Handy–Bessis bounds for a superconducting island with Josephson energy 4 cos 2φ + 6 sin 3φ

A superconducting island has H = 4n² + V in units of its charging energy e²/2C, with V = 4 cos 2φ + 6 sin 3φ. The phase φ has period 2π, and n = −i d/dφ counts Cooper pairs, with no cut-off. V has a local minimum of −10.0 at φ ≈ 1.57; local minima of −4.52 at φ ≈ −2.47 and −0.673; a local maximum of 2.00 at φ ≈ −1.57; local maxima of 8.38 at φ ≈ 0.413 and 2.73. Bound the lowest level, E₀.

Bounds, including derived ones, are rounded outwards (lower ones down, upper ones up). Widths come from the printed numbers.

The lowest state has no node, so cₜ = ∫ψ cos tφ dφ and sₜ = ∫ψ sin tφ dφ are the moments of a positive measure. For a test function h, (H − E)h = R with
  R = −4h″ + (4 cos 2φ + 6 sin 3φ − E)h.
At E = E₀, ∫Rψ dφ = 0. Taking h = cos tφ and sin tφ gives
  2cₜ₊₂ + [4t² − E]cₜ + 2cₜ₋₂ + 3sₜ₊₃ − 3sₜ₋₃ = 0
  −3cₜ₊₃ + 3cₜ₋₃ + 2sₜ₊₂ + [4t² − E]sₜ + 2sₜ₋₂ = 0
With c₀ = 1, in terms of E, c₁, s₁, c₂, s₂ and c₃,
  s₃ = (E − 4c₂)/6
  c₄ = (E + 6s₁ − 3Es₁ + 5c₂)/9
  s₄ = (−6c₁ + Ec₁ − 3s₂ − 2c₃)/3
  c₅ = (−3c₁ + 2Ec₁ + 42s₂ − 3Es₂ − 4c₃)/9
  s₅ = (−18 − 2E − 39s₁ + 6Es₁ − 154c₂ + 9Ec₂)/27

Their Toeplitz matrix must be positive. Where that fails, some h has R > 0, which the integral above forbids at E₀. The table has the best bounds found as more moments are used, each with an exactly checked h. Diagonalization guides the search for E. The interval's width is relative to the first excitation energy, E₁ − E₀ ≈ 2.56.

moments up to | matrix size | E₀ | width | seconds
harmonic 4 | 5 | [−8.4, 5.7] | 5.5 | 0.03
harmonic 6 | 7 | [−3.1, 0.1] | 1.3 | 0.03
harmonic 8 | 9 | [−1.8, −0.6] | 0.47 | 0.04
harmonic 10 | 11 | [−1.233, −1.145] | 0.034 | 0.07
harmonic 12 | 13 | [−1.1917, −1.1877] | 0.0016 | 0.1
harmonic 14 | 15 | [−1.18981, −1.18956] | 9.8×10⁻⁵ | 0.1
harmonic 16 | 17 | [−1.1896869, −1.1896791] | 3.0×10⁻⁶ | 0.2
harmonic 20 | 21 | [−1.18968298, −1.18968297] | 3.9×10⁻⁹ | 0.4

Perturbation theory about the free island multiplies its lowest state by 1 + h₁ + h₂ + …, with
  h₁ = (−3 cos 2φ − 2 sin 3φ)/12
  h₂ = (7800 sin φ + 225 cos 4φ + 312 sin 5φ − 100 cos 6φ)/28800
Its energy term vanishes at order 3. Its partial sums, of the terms as rounded, compare with the best bounds on E₀ as follows.

order | energy term | sum | (sum − nearer bound)/(E₁ − E₀)
0 and 1 | 0 | 0 | 0.46
2 | −1 | −1.000000 | 0.074
4 | ≈ −0.110252 | −1.110252 | 0.031
5 | −245/3072 ≈ −0.079753 | −1.190005 | −1.3×10⁻⁴
6 | ≈ −0.017379 | −1.207384 | −0.0069

Let E* be the lowest level for V = 2 cos 2φ + 6 sin 3φ. With test functions h,
  R = −4h″ + (2 cos 2φ + 6 sin 3φ − E)h
  cₜ₊₂ + [4t² − E]cₜ + cₜ₋₂ + 3sₜ₊₃ − 3sₜ₋₃ = 0
  −3cₜ₊₃ + 3cₜ₋₃ + sₜ₊₂ + [4t² − E]sₜ + sₜ₋₂ = 0
  s₃ = (E − 2c₂)/6
  c₄ = (E + 18s₁ − 6Es₁ + 16c₂)/18
  s₄ = (−5c₁ + Ec₁ − 3s₂ − c₃)/3
Moments up to harmonic 20 put E* in [−0.66177368, −0.66177367], and E* − E₀ in [0.52790929, 0.52790931].